Do 6fδ and 6hγ cross in LiH³⁺?

An electron in ℝ³ has H = −½Δ − 3/r_A − 1/r_B in atomic units, with A and B fixed R apart. In ξ = (r_A+r_B)/R and η = (r_B−r_A)/R, the level 6fδ has axial angular momentum m = 2, 2 nodes in ξ and one node in η, and 6hγ has m = 4, no node in ξ and one node in η (the names are those of the united atom). Are their energies E(R) ever equal?

Bounds are rounded outwards (lower ones down, upper ones up). The column "apart by at least" and the percentage come from the printed bounds.

6fδ starts from charge 4's 6f as −2/9. 5dδ and 6fδ never cross, so at large R they end at −9/50 (n = 5 on A) and −1/8 (n = 6 on A), 6fδ with parabolic numbers n₁ = 2, n₂ = 1. There it is about −1/8 − 1/R + 3/R².
6hγ starts from charge 4's 6h as −2/9 + 0.0002072R². 5gγ and 6hγ never cross, so at large R they end at −9/50 (n = 5 on A) and −1/8 (n = 6 on A), 6hγ with parabolic numbers n₁ = 0, n₂ = 1. There it is about −1/8 − 1/R − 3/R².
These series put 6fδ lower at small R and 6hγ lower at large R.

With E = −2p²/R², 2r_Ar_B(H−E) is the sum of X = −∂(ξ²−1)∂ + m²/(ξ²−1) + p²(ξ²−1) − 4Rξ on ξ > 1 and Y = −∂(1−η²)∂ + m²/(1−η²) + p²(1−η²) − 2Rη on |η| < 1. 6fδ pairs X's third eigenvalue α with Y's second β, and 6hγ the lowest with the second. As α + β grows with p and vanishes at the level, a level is above a trial energy exactly when its α + β > 0 there. On Laguerre and Legendre series, X and Y are diagonal plus a sum of squares. Dropping the squares beyond a cut gives exact floors under α and β, and zeroing the coefficients beyond it gives ceilings.
At R = 1.5 and p = 0.4996, 6fδ has α ≤ −12.170 and β ≤ 12.166, so α + β ≤ −0.004; 6hγ has α ≥ −30.153 and β ≥ 30.168, so α + β ≥ 0.015. So 6fδ < −2(0.4996/1.5)² < 6hγ.
At R = 2.5 and p = 0.8305, 6fδ has α ≥ −12.43 and β ≥ 12.45, so α + β ≥ 0.02; 6hγ has α ≤ −30.49 and β ≤ 30.47, so α + β ≤ −0.02. So 6hγ < −2(0.8305/2.5)² < 6fδ.
Hence they cross between 1.5 and 2.5. At 2.5, cuts at N Laguerre and L Legendre terms give:
N | L | 6hγ | 6fδ | apart by at least | time
4 | 3 | [−0.226, −0.220] | [−0.296, −0.213] | overlap | 10 ms
5 | 3 | [−0.226, −0.220] | [−0.268, −0.220] | overlap | 10 ms
6 | 3 | [−0.226, −0.220] | [−0.246, −0.220] | overlap | 10 ms
7 | 5 | [−0.2210, −0.2209] | [−0.2232, −0.2204] | overlap | 10 ms
8 | 5 | [−0.220917, −0.220915] | [−0.220465, −0.220457] | 0.00045 | 10 ms

Bisecting [1.5, 2.5], with cuts that enclose each level to 1/30 of their difference before rounding:
R | 6fδ | 6hγ | lower | N, L (each the larger of the two levels')
2 | [−0.221374, −0.221373] | [−0.221389, −0.221388] | 6hγ | 9, 6
1.8 | [−0.221633, −0.221632] | [−0.221548, −0.221547] | 6fδ | 10, 5
1.9 | [−0.221512, −0.221509] | [−0.221471, −0.221469] | 6fδ | 9, 5
1.95 | [−0.221444, −0.221443] | [−0.221430, −0.221429] | 6fδ | 9, 6
1.98 | [−0.2214018, −0.2214017] | [−0.2214049, −0.2214048] | 6hγ | 9, 6
1.96 | [−0.2214298, −0.2214296] | [−0.2214216, −0.2214213] | 6fδ | 9, 6
1.97 | [−0.2214158, −0.2214157] | [−0.2214132, −0.2214131] | 6fδ | 9, 6
1.975 | [−0.22140878, −0.22140877] | [−0.22140899, −0.22140897] | 6hγ | 9, 7
A crossing lies in [1.97, 1.975], a range of 0.25%. The product RE falls as R grows, by the virial theorem, so the energy there is between 1.975×(−0.22141)/1.97 ≥ −0.2220 and 1.97×(−0.22141)/1.975 ≤ −0.2208, using long cuts for 6fδ's floor at 1.975 and its ceiling at 1.97.

There, uncertified, 6fδ has kinetic energy 0.2186, ⟨ξ⟩ = 5.67 and ⟨η⟩ = 0.005 in its eigenfunctions of X and Y, and 6hγ has 0.2198, 8.48 and 0.02, so the slopes differ by 0.0012/1.97 ≈ 0.00061.

Since RE falls, on a stretch [x, y] the difference 6fδ − 6hγ is at least (y × 6fδ's floor at y − x × 6hγ's ceiling at x)/y:
on [4.89, 5], (4.89×0.2172 − 5×0.2113)/5 ≥ 0.00112;
on [4.79, 4.89], (4.79×0.2174 − 4.89×0.2118)/4.89 ≥ 0.00115;
on [4.695, 4.79], (4.695×0.2175 − 4.79×0.2123)/4.79 ≥ 0.000886;
on [4.607, 4.695], (4.607×0.2177 − 4.695×0.2127)/4.695 ≥ 0.000919;
on [4.524, 4.607], (4.524×0.2179 − 4.607×0.2131)/4.607 ≥ 0.000874;
on [4.447, 4.524], (4.447×0.218 − 4.524×0.2135)/4.524 ≥ 0.000789;
on [4.374, 4.447], (4.374×0.2182 − 4.447×0.2138)/4.447 ≥ 0.000818;
on [2.5, 2.501], (2.5×0.22091 − 2.501×0.22046)/2.501 ≥ 0.000361.
With 115 more such stretches, not shown, that excludes a crossing from 2.5 to 5.